Lower bounds from smaller clusters, for a negative biexciton with hole mass 2 and electron masses 10, 1 and 1

Five point charges move in continuous three-dimensional space, with H = Σ pᵢ²/2mᵢ + Σᵢ<ⱼ qᵢqⱼ/rᵢⱼ and ħ = 1. Particles 1 to 5 have charges −1, +1, +1, −1, −1 and masses 10, 2, 2, 1, 1. E is the bottom of the spectrum, at zero total momentum, with identical particles symmetric in space. Labels such as 12 name groups of particles. Bound E by splitting H.

Bounds are rounded outwards (lower ones down, upper ones up). Gaps, and percentages of them, come from the printed numbers.

If H is split into pieces, E is at least the sum of their ground energies. An attraction −g/r with kinetic energy νk²/2, where the momentum k is conjugate to the separation, has the ground energy −g²/(2ν). An isolated pair has ν = 1/mᵢ + 1/mⱼ:
attracting pairs | g | ν | energy alone
12, 13 | 1 | 0.6 | −5/6
24, 25, 34, 35 | 1 | 1.5 | −1/3

Drop the repulsions (14, 15, 23, 45) and divide each particle's kinetic energy equally among its attractions. Rounded down, the pairs get ν₁₂ = ν₁₃ = 0.2166; ν₂₄ = ν₂₅ = ν₃₄ = ν₃₅ = 2/3, so E ≥ −½[2 × 1/0.2166 + 4 × 1/(2/3)] ≥ −7.6169. Better, particle 1 gives 0.5 to 12 and 0.5 to 13; 2 gives 0.93 to 12, 0.04 to 24 and 0.03 to 25; 3 gives 0.93 to 13, 0.04 to 34 and 0.03 to 35; 4 gives 0.5 to 24 and 0.5 to 34; 5 gives 0.5 to 25 and 0.5 to 35. Then ν₁₂ = ν₁₃ = ν₂₅ = ν₃₅ = 0.515; ν₂₄ = ν₃₄ = 0.52, and E ≥ −½[4 × 1/0.515 + 2 × 1/0.52] ≥ −5.8066.

At zero total momentum p₁ can be eliminated, and any combination Σcₙpₙ with cⱼ − cᵢ = 1 (and c₁ = 0) is conjugate to the separation of i and j. A semidefinite program picks
k₁₂ = p₂ + 0.156p₃ + 0.353p₄ + 0.353p₅, ν₁₂ = 0.491
k₁₃ = 0.156p₂ + p₃ + 0.353p₄ + 0.353p₅, ν₁₃ = 0.491
k₂₄ = −0.23p₂ + 0.07p₃ + 0.77p₄ − 0.009p₅, ν₂₄ = 0.823
k₂₅ = −0.23p₂ + 0.07p₃ − 0.009p₄ + 0.77p₅, ν₂₅ = 0.823
k₃₄ = 0.07p₂ − 0.23p₃ + 0.77p₄ − 0.009p₅, ν₃₄ = 0.823
k₃₅ = 0.07p₂ − 0.23p₃ − 0.009p₄ + 0.77p₅, ν₃₅ = 0.823
To three decimals, Σνk² is 0.598p₂² + 0.598p₃² + 1.098p₄² + 1.098p₅² + 0.2p₂·p₃ + 0.2p₂·p₄ + 0.2p₂·p₅ + 0.2p₃·p₄ + 0.2p₃·p₅ + 0.199p₄·p₅, and twice the kinetic energy is 0.6p₂² + 0.6p₃² + 1.1p₄² + 1.1p₅² + 0.2p₂·p₃ + 0.2p₂·p₄ + 0.2p₂·p₅ + 0.2p₃·p₄ + 0.2p₃·p₅ + 0.2p₄·p₅. Unrounded, the latter minus the former is positive semidefinite. So E ≥ −½[2 × 1/0.491 + 4 × 1/0.823] ≥ −4.4668.

A triple can also keep part of a repulsion. Each takes a positive part of the kinetic form, which fixes its three ν (rounded here, with their shares of the isolated values; the rest of each is spent in triples that lack that pair). Its energy is at least inf (hφ)/φ for its Hamiltonian h and any φ > 0 (Barta). Here log φ is a polynomial of 255 terms in compactified distances, and Bernstein expansions verify the infimum. With optimized shares:
123: potential −0.44/r₁₂ − 0.44/r₁₃ + 0.49/r₂₃, with ν₁₂ = 0.2233 (37%), ν₁₃ = 0.2233 (37%), ν₂₃ = 0.0906 (9.1%). Its pair 12 alone would have −0.4335, and the triple is above −0.43818.
124 (and likewise 125, 134, 135): potential −0.28/r₁₂ − 0.49/r₂₄ + 0.5/r₁₄, with ν₁₂ = 0.1731 (29%), ν₂₄ = 0.5294 (35%), ν₁₄ = 0.1030 (9.4%). Its pair 24 alone would have −0.2268, and the triple is above −0.22933.
245 (and likewise 345): potential −0.3/r₂₄ − 0.3/r₂₅ + 0.5/r₄₅, with ν₂₄ = 0.3249 (22%), ν₂₅ = 0.3249 (22%), ν₄₅ = 0.0656 (3.3%). Its pair 24 alone would have −0.1385, and the triple is above −0.13872.
234 (and likewise 235): potential −0.21/r₂₄ − 0.21/r₃₄ + 0.255/r₂₃, with ν₂₄ = 0.3055 (20%), ν₃₄ = 0.3055 (20%), ν₂₃ < 0.0001. Its pair 24 alone would have −0.07218, and the triple is above −0.07355.
So E ≥ −0.43818 − 4 × 0.22933 − 2 × 0.13872 − 2 × 0.07355 ≥ −1.7801.

From above, 300 correlated Gaussians give E ≤ −1.2351, in ball arithmetic. Relative to that energy:
pieces | E ≥ | gap | seconds
pairs, equal shares | −7.6169 | 517% | –
pairs, tuned shares | −5.8066 | 370% | –
pairs, mixed momenta | −4.4668 | 262% | 0.02
triples | −1.7801 | 44% | 80
Thus −1.7801 ≤ E ≤ −1.2351, from the row for triples. Triples close 83% of the gap that pairs leave.

The rest is uncertified. The triples' own trial energies add up to −1.7629, so up to about 3.2% of their gap comes from bounding them, and the rest from the splitting. With the repulsions dropped, the best triples would give about −4.33. In the Gaussian state the repulsion is 0.718 (14, 15), 0.567 (23) and 0.218 (45), or 47% of the pairs' gap of 3.2317. Each triple's mean in that state exceeds its bound. The last column is the loss, relative to |E|, of the best splitting without that triple and its copies.
triple | mean | excess, over all copies | loss without it
123 | −0.40730 | 0.03088 | 20%
124 (×4) | −0.18170 | 0.19052 | 70%
245 (×2) | −0.06110 | 0.15524 | 9.8%
234 (×2) | 0.01056 | 0.16822 | 8.9%

The relaxations' optimal ⟨1/r⟩, beside the Gaussian state's:
pairs | coupling | pairs' optimum | triples' optimum | Gaussians
12, 13 | −1 | 2.04 | 1.1 | 1.17
14, 15 | +1 | dropped | 0.16 | 0.359
23 | +1 | dropped | 0.19 | 0.567
24, 25, 34, 35 | −1 | 1.22 | 0.46 | 0.410
45 | +1 | dropped | under 0.006 | 0.218